Ising model on the A15 lattice, with J₁, J₂, J₃, J₄, J₅ and J₇

The infinite A15 lattice has sites (0,0,0), (2,2,2) of type A and (0,2,−1), (2,−1,0), (2,1,0), (0,2,1), (−1,0,2), (1,0,2) of type B, repeated with periods (4,0,0), (0,4,0) and (0,0,4), with metric R² = x² + y² + z². Each site has a spin σ = ±1, and H = Σ J σᵢσⱼ, counting each pair once, with couplings labelled by symmetry class.

class | R² | example | pairs per site
1 | 4 | (2,−1,0) to (2,1,0), B–B | 3/4
2 | 5 | (0,0,0) to (2,1,0), A–B | 3
3 | 6 | (2,1,0) to (0,2,1), B–B | 3
4 | 12 | (0,0,0) to (2,2,2), A–A | 1
5 | 13 | (0,0,0) to (2,3,0), A–B | 3
7 | 16 | (−2,1,0) to (2,1,0), B–B, no site at its midpoint | 3/2

Bound the ground-state energy per site, E₀, for (J₁, J₂, J₃, J₄, J₅, J₇) = (−6, 3, −1, 2, −1, 2), (3, 3, 1, −2, 1, 1), (3, −2, 1, −1, 1, 1) and (12, −3, 3, −5, −6, −1).

With spatial averages C = ⟨σᵢσⱼ⟩, the energy per site is E = (3/4)J₁C₁ + 3J₂C₂ + 3J₃C₃ + J₄C₄ + 3J₅C₅ + (3/2)J₇C₇. An inequality that holds in every state of a small cluster can be averaged over all the cluster's symmetry images. That makes it a linear constraint on these moments in any configuration, periodic or not. Below, a, b, c, … are the values on a cluster's sites, in order, and brackets give the classes of their pairs. Each step adds a constraint that the last optimum violates, and minimizes E again. The steps were picked from a wider search, with the final certificate known.

For (−6, 3, −1, 2, −1, 2), E = −(9/2)C₁ + 9C₂ − 3C₃ + 2C₄ − 3C₅ + 3C₇. Term by term, E ≥ −49/2 at the moments (C₁, C₂, C₃, C₄, C₅, C₇) = (1, −1, 1, −1, 1, −1).
On the triangle a (0,0,0), b (2,1,0), c (2,3,0) [bc in class 1; ab in 2; ac in 5], ⟨(a+b−c)²⟩ = 3 − 2C₁ + 2C₂ − 2C₅ ≥ 1, as the sum is odd, so L₁ = 1 − C₁ + C₂ − C₅ ≥ 0. It was −2 at the last optimum; now linear programming gives E ≥ −37/2 at (1, −1, 1, −1, −1, −1).
On the triangle a (0,0,0), b (−2,1,0), c (2,1,0) [ab, ac in 2; bc in 7], (a+b+c)² ≥ 1 gives L₂ = 1 + 2C₂ + C₇ ≥ 0. It was −2; now E ≥ −25/2 at (1, −1, 1, −1, −1, 1).
On (0,0,0), (2,1,0), (2,−2,2) [ab in 2; ac in 4; bc in 5], (a+b+c)² ≥ 1 gives L₃ = 1 + C₂ + C₄ + C₅ ≥ 0. It was −2, but (1, 0, 1, −1, 0, −1) still reaches −25/2.
On (−2,1,0), (2,1,0), (0,2,1) [ac, bc in 3; ab in 7], (a+b−c)² ≥ 1 gives L₄ = 1 − 2C₃ + C₇ ≥ 0. It was −2; now E ≥ −19/2 at (1, 0, 0, −1, 0, −1).
The certificate is E + 19/2 = (9/2)L₁ + (3/2)L₂ + (3/2)L₃ + (3/2)L₄ + (1/2)(1 + C₄), in which no term is negative. From above, a search of periodic cells suggests σ = −1 only at (2,2,−2), (0,2,−1), (2,−1,0), (2,1,0), (2,3,0), (2,5,0), (0,2,1), (2,−2,2), (−1,0,2), (1,0,2), (3,0,2), (5,0,2), (−2,2,2), (2,2,2), (0,2,3), (0,2,5), with periods (4,4,4), (4,−4,4), (−4,4,4) (32-site cell). Per cell 0 of 24, 48 of 96, 48 of 96, 32 of 32, 48 of 96 and 48 of 48 pairs are antiparallel, which matches the optimum, so E₀ = −19/2.
Relative to the ordering energy (a uniformly random configuration’s energy minus this one’s), 19/2, the gap went 158%, 95%, 32%, 32%, 0, and dropping one constraint reopens it to 95% (L₁), 32% (L₂), 32% (L₃) or 32% (L₄). For general couplings the multipliers are (3J₂ − 3J₃ − 3J₅ − 3J₇)/2 on L₁, (3J₃ + 3J₇)/2 on L₂, (3J₂ − 3J₃ + 3J₅ − 3J₇)/2 on L₃, −3J₃/2 on L₄, (6J₃ + 6J₅ + 6J₇ − 3J₁ − 6J₂)/4 on (1 − C₁) and (3J₃ + 2J₄ + 3J₇ − 3J₂ − 3J₅)/2 on (1 + C₄). Varying J₄ alone, the proof holds for J₄ ≥ 3/2. Below 3/2 the structure is beaten by σ = +1 on type A and σ = −1 on type B, with moments (1, −1, 1, 1, −1, 1).

For (3, 3, 1, −2, 1, 1), E = (9/4)C₁ + 9C₂ + 3C₃ − 2C₄ + 3C₅ + (3/2)C₇. With L₁ to L₄, E ≥ −71/4 at (−1, −1, −1, 1, −1, 1).
On (0,0,0), (2,1,0), (3,0,2) [ab in 2; bc in 3; ac in 5], (a+b+c)² ≥ 1 gives L₅ = 1 + C₂ + C₃ + C₅ ≥ 0. It was −2; now E ≥ −47/4 at (−1, −1, −1, 1, 1, 1).
On (2,−1,0), (0,0,0), (2,1,0) [ac in 1; ab, bc in 2], (a+b+c)² ≥ 1 gives L₆ = 1 + C₁ + 2C₂ ≥ 0. It was −2; now E ≥ −35/4 at (−1, 0, −1, 1, 0, −1).
On (2,1,0), (0,2,1), (1,0,2) [all pairs in class 3], (a+b+c)² ≥ 1 gives L₇ = 1 + 3C₃ ≥ 0. It was −2, but (−1, 0, −1/3, 1, −2/3, −1) still reaches −35/4.
On the sites of L₁, (a+b+c)² ≥ 1 gives L₈ = 1 + C₁ + C₂ + C₅ ≥ 0. It was −2/3; now E ≥ −33/4 at (−1/3, −1/3, −1/3, 1, −1/3, −1/3).
On a (3,0,−2), b (2,−1,0), c (0,0,0), d (2,1,0), e (3,0,2) [bd in 1; bc, cd in 2; ab, ad, be, de in 3; ac, ce in 5; ae in 7], ⟨(a+b+c+d+e)²⟩ = 5 + 2C₁ + 4C₂ + 8C₃ + 4C₅ + 2C₇ ≥ 1, so L₉ = 2 + C₁ + 2C₂ + 4C₃ + 2C₅ + C₇ ≥ 0. It was −4/3; now E ≥ −8 at (0, −1/2, 0, 1, −1/2, 0).
The certificate is E + 8 = (21/16)L₂ + (9/4)L₅ + (27/16)L₆ + (3/8)L₈ + (3/16)L₉ + 2(1 − C₄). Take σ = −1 only at (1,0,−2), (2,2,−2), (−2,−1,0), (0,0,0), (4,0,0), (0,4,0), (2,5,0), (0,2,1), (2,−2,2), (3,0,2), (−2,2,2), (2,2,2), (0,−2,3), (0,0,4), with periods (4,4,4), (4,−4,4), (−4,4,4) (32-site cell). Per cell 12 of 24, 72 of 96, 48 of 96, 0 of 32, 72 of 96 and 24 of 48 pairs are antiparallel, which matches the optimum, so E₀ = −8.
Relative to the ordering energy, 8, the gap went 122%, 47%, 9.4%, 9.4%, 3.1%, 0, and dropping one constraint reopens it to 20% (L₂), 28% (L₅), 28% (L₆), 3.1% (L₈) or 3.1% (L₉). The simpler choice of σ = +1 on type A and σ = −1 on type B has moments (1, −1, 1, 1, −1, 1), so the certificate's nonzero term is L₉ = 4, and it lies (3/16)·4 = 3/4 above the lower bound.

For (3, −2, 1, −1, 1, 1), E = (9/4)C₁ − 6C₂ + 3C₃ − C₄ + 3C₅ + (3/2)C₇. With L₁ to L₉, E ≥ −55/4 at (−1, 1, 0, 1, −1, −1).
On the sites of L₆, (a−b+c)² ≥ 1 gives L₁₀ = 1 + C₁ − 2C₂ ≥ 0. It was −2; now E ≥ −41/4 at (1, 1, −1/3, 1, −1, −1).
On (−2,1,0), (2,1,0), (0,4,0) [ac, bc in 5; ab in 7], (a+b+c)² ≥ 1 gives L₁₁ = 1 + 2C₅ + C₇ ≥ 0. It was −2; now E ≥ −29/4 at (1, 1, −1/3, 1, −1, 1).
On the sites of L₃, (b+c−a)² ≥ 1 gives L₁₂ = 1 − C₂ − C₄ + C₅ ≥ 0. It was −2; now E ≥ −25/4 at (1, 1, −1/3, 0, 0, −1).
On the sites of L₂, (b+c−a)² ≥ 1 gives L₁₃ = 1 − 2C₂ + C₇ ≥ 0. It was −2; now E ≥ −67/12 at (−1/3, 1/3, −1/3, 1/3, −1/3, −1/3).
On a (0,2,−1), b (0,0,0), c (−2,1,0), d (2,1,0), e (0,2,1) [ae in 1; ab, bc, bd, be in 2; ac, ad, ce, de in 3; cd in 7], ⟨(a−b+c+d+e)²⟩ = 5 + 2C₁ − 8C₂ + 8C₃ + 2C₇ ≥ 1, so L₁₄ = 2 + C₁ − 4C₂ + 4C₃ + C₇ ≥ 0. It was −4/3; now E ≥ −59/12 at (−1/3, 1/3, −1/3, −1/3, −1, 1).
On the tetrahedron a (0,0,0), b (1,0,2), c (4,0,0), d (2,3,0) [ab in 2; bc, cd, da in 5], one of a = b, b ≠ c, c ≠ d, d ≠ a must fail. Their failure rates obey (1 − C₂)/2 + 3(1 + C₅)/2 ≥ 1, or L₁₅ = 2 − C₂ + 3C₅ ≥ 0. It was −4/3; now E ≥ −97/20 at (−3/5, 1/5, −1/5, 1/5, −3/5, 1/5).
On a (2,2,−2), b (0,0,0), c (4,0,0), d (2,1,0), e (2,3,0), f (0,4,0), g (4,4,0), k (2,2,2), add these lines, whose means follow the arrows:
  4de → 4C₁
  −3(ad + ae + dk + ek) → −12C₂
  −(ab + ac + af + ag + bk + ck + fk + gk) → −8C₄
  3(be + ce + df + dg) → 12C₅
  2ak + bc + fg − 2(bf + cg) → 0, in a further class 7′, with R² = 16
Over 2⁸ states the least sum is −12, so L₁₆ = 3 + C₁ − 3C₂ − 2C₄ + 3C₅ ≥ 0. It was −2/5; now E ≥ −19/4 at (−1, 0, 0, 1, 0, −1).
The certificate is E + 19/4 = (1/4)L₈ + L₁₀ + (3/4)L₁₁ + (1/2)L₁₂ + (3/4)L₁₄ + (1/4)L₁₆. Take σ = −1 only at (−1,0,−2), (3,0,−2), (0,−2,−1), (−2,−1,0), (2,1,0), (−2,3,0), (2,5,0), (0,2,1), (1,0,2), (5,0,2), (0,−2,3), (0,2,5), with periods (4,4,4), (4,−4,4), (−4,4,4) (32-site cell). Per cell 24 of 24, 48 of 96, 48 of 96, 0 of 32, 48 of 96 and 48 of 48 pairs are antiparallel, which matches the optimum, so E₀ = −19/4.
Relative to the ordering energy, 19/4, the gap went 189%, 116%, 53%, 32%, 18%, 3.5%, 2.1%, 0, and dropping one constraint reopens it to 16% (L₁₀), 11% (L₁₁), 18% (L₁₄) or 2.1% (L₁₆). Dropping just L₈ or L₁₂ costs nothing. As C₇ = −1 + L₈ + 2L₁₀ + L₁₁ + 6L₁₂ − 3L₁₆, and C₇ ≥ −1 always, any configuration within ε of E₀ has −1 ≤ C₇ ≤ −1 + 12ε.

For (12, −3, 3, −5, −6, −1), E = 9C₁ − 9C₂ + 9C₃ − 5C₄ − 18C₅ − (3/2)C₇. With L₁ to L₁₆, E ≥ −73/2 at (−1, 0, −1/3, 1, 1, 1).
On the sites of L₅, (b+c−a)² ≥ 1 gives L₁₇ = 1 − C₂ + C₃ − C₅ ≥ 0. It was −1/3; now E ≥ −67/2 at (−1, 0, 0, 1, 1, 1).
On the sites of L₁, (b+c−a)² ≥ 1 gives L₁₈ = 1 + C₁ − C₂ − C₅ ≥ 0. It was −1; now E ≥ −55/2 at (−1/3, −1/3, −1/3, 1, 1, 1).
On the sites of L₃, (a+b−c)² ≥ 1 gives L₁₉ = 1 + C₂ − C₄ − C₅ ≥ 0. It was −4/3; now E ≥ −43/2 at (−1/3, 1/3, −1/3, 1, 1/3, 1).
On a (2,−1,0), b (0,0,0), c (2,1,0), d (1,0,2), e (3,0,2) [ac, de in 1; ab, bc, bd in 2; ad, ae, cd, ce in 3; be in 5], ⟨(a−b+c+d+e)²⟩ = 5 + 4C₁ − 6C₂ + 8C₃ − 2C₅ ≥ 1, so L₂₀ = 2 + 2C₁ − 3C₂ + 4C₃ − C₅ ≥ 0. It was −4/3; now E ≥ −125/6 at (−1/3, −1/3, −1/3, −1/3, 1, 1).
On the tetrahedron a (0,0,0), b (3,0,2), c (3,4,2), d (2,3,0) [cd in 3; ab, da in 5; bc in 7], one of a = b, b = c, c ≠ d, d = a must fail. Their failure rates obey 2(1 − C₅)/2 + (1 − C₇)/2 + (1 + C₃)/2 ≥ 1, or L₂₁ = 2 + C₃ − 2C₅ − C₇ ≥ 0. It was −4/3; now E ≥ −20 at (0, 1/2, 0, 1, 1/2, 1).
On a (1,0,−2), b (2,2,−2), c (0,2,−1), d (2,−1,0), e (0,0,0), f (4,0,0), g (2,1,0), k (2,3,0), l (0,2,1), m (1,0,2), o (2,2,2), add:
  2(cl + dg + gk) → 6C₁
  2de − 2(bg + fg + go) → −4C₂
  3(ac + lm) + 2(cg + ck + gl + kl) + ag + gm → 16C₃
  −2(be + bf + eo + fo) → −8C₄
  −2(af + bd + do + ek + fk + fm) − 4(bl + co) → −20C₅
  −4am → −4C₇
  ak + km − (al + cm) → 0, in a further class 6, with R² = 14
Over 2¹¹ states the least sum is −22, so L₂₂ = 11 + 3C₁ − 2C₂ + 8C₃ − 4C₄ − 10C₅ − 2C₇ ≥ 0. It was −1; now E ≥ −77/4 at (0, 1/2, 0, 1, 1/2, 1/2).
The certificate is E + 77/4 = (9/4)L₁₇ + (51/8)L₁₈ + (27/16)L₁₉ + (3/16)L₂₀ + (3/4)L₂₂ + (5/16)(1 − C₄). Take σ = +1 only where 3x − 3y + 4z ≡ 2, 11 mod 12 (24-site cell). Per cell 8 of 18, 16 of 72, 32 of 72, 0 of 24, 16 of 72 and 4 of 36 pairs are antiparallel, and the moments are (1/9, 5/9, 1/9, 1, 5/9, 7/9), so −77/4 ≤ E₀ ≤ −115/6. The gap, (3/16)·(4/9) = 1/12, comes from L₂₀ = 4/9. The search did not close it.
Relative to the ordering energy, 115/6, the gap went 90%, 75%, 43%, 12%, 8.7%, 4.3%, 0.43%, and dropping one constraint widens it to 4.1% (L₁₇), 29% (L₁₈), 5.9% (L₁₉), 0.79% (L₂₀) or 4.3% (L₂₂). The simpler choice of σ = +1 everywhere has moments (1, 1, 1, 1, 1, 1), so the certificate's nonzero terms are L₂₀ = 4 and L₂₂ = 4, and it lies (3/16)·4 + (3/4)·4 = 15/4 above the lower bound.

The searches whose results were kept took 1 s.